A particle in a polyiamond of 19 triangles

·· ·· ▼A ▲B ▼C ·· ··
·· ·· ▲D ▼E ▲F ▼G ▲H
·· ▲I ▼J ▲K ▼L ▲M ▼N
▲O ▼P ▲Q ▼R ·· ▼S ··

These equilateral triangles of side 1 are joined along their common edges. Bound the lowest eigenvalue λ₁ of the continuum −∇² with hard walls. Which corners limit the accuracy?

Bounds are rounded outwards (lower ones down, upper ones up), and the tabulated levels μ are rounded down. Gaps come from the printed bounds.

The area is 19√3/4, so Faber–Krahn gives λ₁ ≥ 2.208. Along the three lattice directions, chord lengths ℓ are at most (4, 4, 3) in E; (4, 3, 3) in F and L; (4, 4, 2) in B. Each chord costs at least π²/ℓ², |∇ψ|² is 2/3 of the three squared derivatives' sum, and no triangle, listed or not, has a smaller Σ1/ℓ² than the first, so λ₁ ≥ (2π²/3)(1/16 + 1/16 + 1/9) ≥ 1.553.

Crouzeix–Raviart functions are linear on each triangle and match only at edge midpoints. Their lowest level μ obeys μu = 16u − 4s, where s sums u over the other edges of an edge's two triangles. By Collatz–Wielandt, the largest s/u for any positive u on the 21 inner edges bounds μ from below:

edge | u | s | s/u ≤
AB | 25 | 25 + 58 = 83 | 3.320
BC | 25 | 25 + 58 = 83 | 3.320
BE | 58 | 25 + 25 + 59 + 83 = 192 | 3.311
DE | 59 | 58 + 55 + 83 = 196 | 3.323
DJ | 55 | 59 + 47 + 77 = 183 | 3.328
EF | 83 | 58 + 59 + 62 + 97 = 276 | 3.326
FG | 62 | 83 + 97 + 25 = 205 | 3.307
FL | 97 | 83 + 62 + 95 + 82 = 322 | 3.320
GH | 25 | 62 + 21 = 83 | 3.320
HN | 21 | 25 + 43 = 68 | 3.239
IJ | 47 | 55 + 24 + 77 = 156 | 3.320
IP | 24 | 47 + 13 + 19 = 79 | 3.292
JK | 77 | 55 + 47 + 95 + 59 = 256 | 3.325
KL | 95 | 97 + 77 + 59 + 82 = 315 | 3.316
KR | 59 | 77 + 95 + 24 = 196 | 3.323
LM | 82 | 97 + 95 + 43 + 38 = 273 | 3.330
MN | 43 | 21 + 82 + 38 = 141 | 3.280
MS | 38 | 82 + 43 = 125 | 3.290
OP | 13 | 24 + 19 = 43 | 3.308
PQ | 19 | 24 + 13 + 24 = 61 | 3.211
QR | 24 | 59 + 19 = 78 | 3.250

So μ ≥ 16 − 4×273/82 = 110/41, from LM. Liu's bound 1/λ₁ ≤ 1/μ + (0.1893h)² allows for what such functions miss on triangles of side h. With h = 1 it gives λ₁ ≥ 2.447. From above, take a continuous piecewise linear ψ with these values on the lattice with h = 1/2, where dots lie on the wall:

         ·   ·   ·   ·   ·
           ·   2   2   ·
             ·   6   ·   ·   ·
           ·  11  14  11   6   ·
         ·  12  19  18  13   6   ·
       ·  10  17  17  13   8   ·
     ·   7  12  11   ·   4   ·
   ·   3   6   6   ·   ·   ·
 ·   ·   ·   ·   ·       ·

With Σψ² = 2874 and Σψψ′ = 6758 over neighbouring pairs, λ₁ ≤ 32(8622 − 6758)/(8622 + 6758) ≤ 3.879. On finer meshes, the same two methods give:

h | edges | μ | lower | upper | gap/upper | time
1/2 | 99 | 3.1424 | 3.056 | 3.870 | 21% | 8 ms
1/4 | 426 | 3.3089 | 3.284 | 3.575 | 8.1% | 20 ms
1/8 | 1764 | 3.376 | 3.369 | 3.480 | 3.2% | 40 ms
1/16 | 7176 | 3.4038 | 3.402 | 3.446 | 1.3% | 0.3 s (also bounding λ₂ to λ₅)

The finest mesh also proves λ₂ ≥ ρ = 6.13. For a normalized trial state u of energy Λ < ρ and a field σ with div σ = −Λu, let η² = ∫|σ − ∇u|². Lehmann–Goerisch gives 1/λ₁ ≤ 1/Λ + ρη²/(Λ²(ρ − Λ)).

degree | triangles | η² | lower | upper Λ | gap/upper | time
2 | 76 | 0.078 | 3.30 | 3.48 | 5.2% | 10 ms
4 | 76 | 0.0203 | 3.390 | 3.4364 | 1.4% | 20 ms
2 | 144, graded | 0.012 | 3.407 | 3.435 | 0.82% | 20 ms
4 | 212, graded | 9.6×10⁻⁵ | 3.42362 | 3.423845 | 0.0066% | 30 ms

At a corner of angle θ, ψ grows as r to the power 180°/θ. With degree 4 and no grading, the small triangles that touch singular corners hold these shares of η²:

corner shared by | angle | exponent | share
KLMRS | 300° | 3/5 | 63.0%
BCEFG | 300° | 3/5 | 33.7%
ABDE | 240° | 3/4 | 2.8%
the other three together | – | – | 0.1%

The rest of the mesh holds 0.4%.